Casimir inequalities for a spin-1 Heisenberg strip with three sites, one triangle and two squares per cell

Each cell n ∈ ℤ has spins aₙ, bₙ and cₙ of length 1 (ħ = 1), and

H = Σₙ [aₙ·bₙ + aₙ·cₙ + aₙ·bₙ₊₁ + bₙ·aₙ₊₁ + bₙ·cₙ₊₁ + cₙ·aₙ₊₂].

Bound the ground-state energy per cell, e, in exact rationals by adding angular momenta.

Bounds are rounded outwards (lower ones down, upper ones up), but a fraction's decimal after ≈ is rounded to the nearest. The gap and percentages come from the printed bounds, and the one after “at most” is rounded up.

Averaged over n, let x = ⟨aₙ·bₙ⟩, y = ⟨aₙ·cₙ⟩, z = ⟨aₙ·bₙ₊₁⟩, u = ⟨bₙ·aₙ₊₁⟩, v = ⟨bₙ·cₙ₊₁⟩ and w = ⟨cₙ·aₙ₊₂⟩, so that e = x + y + z + u + v + w. A block here is two groups of spins, with one coupling inside each and one between them. The pairs in a group of total length A add up to [A(A + 1) − Σs(s + 1)]/2, and groups of lengths A ≥ B have a scalar product in [−B(A + 1), AB]. A block's lowest level is a linear inequality on the means, and a linear program combines these.

Single bonds give x ≥ −2, y ≥ −2, z ≥ −2, u ≥ −2, v ≥ −2 and w ≥ −2, so e ≥ −2 − 2 − 2 − 2 − 2 − 2 = −12.

Blocks of three spins:
- a₁·(b₁ + b₂) ≥ −1×(2 + 1), so x + z ≥ −3 (the last optimum had −4).
- a₃·(c₁ + b₃) ≥ −1×(2 + 1), so x + w ≥ −3 (was −4).
- (b₁ + a₂ + c₂)² ≥ 0 puts its three pairs' sum at or above (0 − 3×2)/2, so y + u + v ≥ −3 (was −6).
- a₃·(c₁ + b₄) ≥ −1×(2 + 1), so z + w ≥ −3 (was −4).
Then e = (1/2)(x + z) + (1/2)(x + w) + (y + u + v) + (1/2)(z + w) ≥ −3/2 − 3/2 − 3 − 3/2 = −15/2 = −7.5. An optimal point is x = −3/2, y = −1, z = −3/2, u = −1, v = −1, w = −3/2.

Blocks of four spins:
- a₃·(c₁ + b₃ + b₄) ≥ −1×(3 + 1), so x + z + w ≥ −4 (was −9/2).
Then e = (x + z + w) + (y + u + v) ≥ −4 − 3 = −7. An optimal point is x = −1, y = −1, z = −2, u = −1, v = −1, w = −1. Such blocks of five or six gain nothing in x, y, z, u, v and w alone.

Bring in the uncoupled p = ⟨bₙ·cₙ⟩, q = ⟨cₙ·bₙ₊₁⟩, r = ⟨bₙ·bₙ₊₁⟩ and t = ⟨cₙ·cₙ₊₂⟩, which must cancel in the end:
- With b₁ + c₁ + b₂ of length 0, 1, 2 or 3, 3 a₁·(b₁ + c₁ + b₂) + b₁·c₁ + b₁·b₂ + c₁·b₂ is at least 0 − 3 = −3, −6 − 2 = −8, −9 + 0 = −9 or −12 + 3 = −9, so 3x + 3y + 3z + p + q + r ≥ −9.
- a₃·(c₁ + b₂ + b₃ + b₄) ≥ −1×(4 + 1), so x + z + u + w ≥ −5.
- With b₁ + b₂ of length 0, 1 or 2, 2 a₁·(b₁ + b₂) + b₁·b₂ is at least 0 − 2 = −2, −4 − 1 = −5 or −6 + 1 = −5, so 2x + 2z + r ≥ −5.
- With a₂ + c₂ of length 0, 1 or 2, 2 b₁·(a₂ + c₂) + a₂·c₂ is at least 0 − 2 = −2, −4 − 1 = −5 or −6 + 1 = −5, so y + 2u + 2v ≥ −5.
- With c₁ + b₂ + c₃ of length 0, 1, 2 or 3, 2 a₃·(c₁ + b₂ + c₃) + c₁·b₂ + c₁·c₃ + b₂·c₃ is at least 0 − 3 = −3, −4 − 2 = −6, −6 + 0 = −6 or −8 + 3 = −5, so 2y + 2u + v + 2w + q + t ≥ −6.
- With b₁ + c₂ of length 0, 1 or 2, −b₂·(b₁ + c₂) + b₁·c₂ is at least 0 − 2 = −2, −1 − 1 = −2 or −2 + 1 = −1, so v − p − r ≥ −2.
- With b₂ + c₃ of length 0, 1 or 2, −c₁·(b₂ + c₃) + b₂·c₃ is at least 0 − 2 = −2, −1 − 1 = −2 or −2 + 1 = −1, so v − q − t ≥ −2.
- With b₁ + c₁ of length 0, 1 or 2, −2 b₂·(b₁ + c₁) + b₁·c₁ is at least 0 − 2 = −2, −2 − 1 = −3 or −4 + 1 = −3, so p − 2q − 2r ≥ −3.
Then e = (2/21)(3x + 3y + 3z + p + q + r) + (1/7)(x + z + u + w) + (2/7)(x + z + w) + (1/7)(2x + 2z + r) + (1/7)(y + 2u + 2v) + (2/7)(2y + 2u + v + 2w + q + t) + (1/7)(v − p − r) + (2/7)(v − q − t) + (1/21)(p − 2q − 2r) ≥ −6/7 − 5/7 − 8/7 − 5/7 − 5/7 − 12/7 − 2/7 − 4/7 − 1/7 = −48/7 ≈ −6.8571. An optimal point is x = −1, y = −5/7, z = −13/7, u = −1, v = −8/7, w = −8/7, p = 1/7, q = 6/7, r = 5/7, t = 0.

All two-group blocks of up to six among nine consecutive spins (ordered a₁, b₁, c₁, a₂, …), with 24 unknowns, give e ≥ −95/16 = −5.9375 from 10 inequalities, a separate certificate that is not printed. The uncoupled p, q, r and t were picked with hindsight, by trying subsets of the means in this program's certificate.

From above, take products of blocks in which two groups at full length are coupled to their least total spin. The projection theorem gives the moments, and a bond between blocks has their product. Periods of 1, 2 and 3 cells were searched.
- Single spins, repeated every cell: point a₁ up and b₁, c₁ down. Then x = −1, y = −1, z = −1, u = −1, v = 1 and w = −1, so e ≤ −4.
- Pairs: nothing lower was found.
- Up to four spins, repeated every three cells: couple c₁ + c₃ + b₄ (spin 3) with a₃ to total spin 2, pointing down, so that, for example, ⟨c₁·a₃⟩ = −4/3, ⟨cᶻ₁⟩ = −8/9 and ⟨aᶻ₃⟩ = 2/3; likewise b₂ + c₂ + b₃ with a₂, pointing down; point a₁ up. Then x = (−8/9 − 4/3 − 16/27)/3 = −76/81, y = (−8/9 − 2×4/3)/3 = −32/27, z = (−8/9 − 2×4/3)/3 = −32/27, u = (−2×16/27 − 8/9)/3 = −56/81, v = 64/81 and w = (−4/3 − 8/9 − 16/27)/3 = −76/81, so e ≤ −112/27 ≈ −4.1481.

Numerically, weighted clusters of 8 spins certify e ≥ −6.357 (0.1 s for the best cluster tried), and a matrix-product state of bond dimension 32 certifies e ≤ −5.296 (2 s). The gap between the rational bounds −95/16 (from all two-group blocks) and −112/27 is 1.79, about 34% of |e| ≈ 5.296. By the numerical bounds, the rational lower bound's own error is at most 36% of that gap.

The matrix-product state has x = −1.129, y = −0.516, z = −1.097, u = −0.705, v = −0.646, w = −1.203, p = 0.067, q = 0.559, r = 0.770 and t = 0.355 (uncertified). Its excess over −48/7, which includes its own error, is the sum of each inequality's slack times its multiplier:

inequality | slack | multiplier | product
3x + 3y + 3z + p + q + r ≥ −9 | 2.170 | 2/21 | 0.207
x + z + u + w ≥ −5 | 0.866 | 1/7 | 0.124
x + z + w ≥ −4 | 0.571 | 2/7 | 0.163
2x + 2z + r ≥ −5 | 1.318 | 1/7 | 0.188
y + 2u + 2v ≥ −5 | 1.782 | 1/7 | 0.255
2y + 2u + v + 2w + q + t ≥ −6 | 1.420 | 2/7 | 0.406
v − p − r ≥ −2 | 0.517 | 1/7 | 0.074
v − q − t ≥ −2 | 0.440 | 2/7 | 0.126
p − 2q − 2r ≥ −3 | 0.409 | 1/21 | 0.019

These products, from the rounded means, add up to 1.562.

With coupling J on the w bonds, e = x + y + z + u + v + Jw. Leaving out the uncoupled pairs, the inequalities above give:

J | optimal x, y, z, u, v, w | e ≥
0 to 1 | −2, −1, −1, −1, −1, −1 | −6 − J
1 to 4 | −1, −1, −1, −1, −1, −2 | −5 − 2J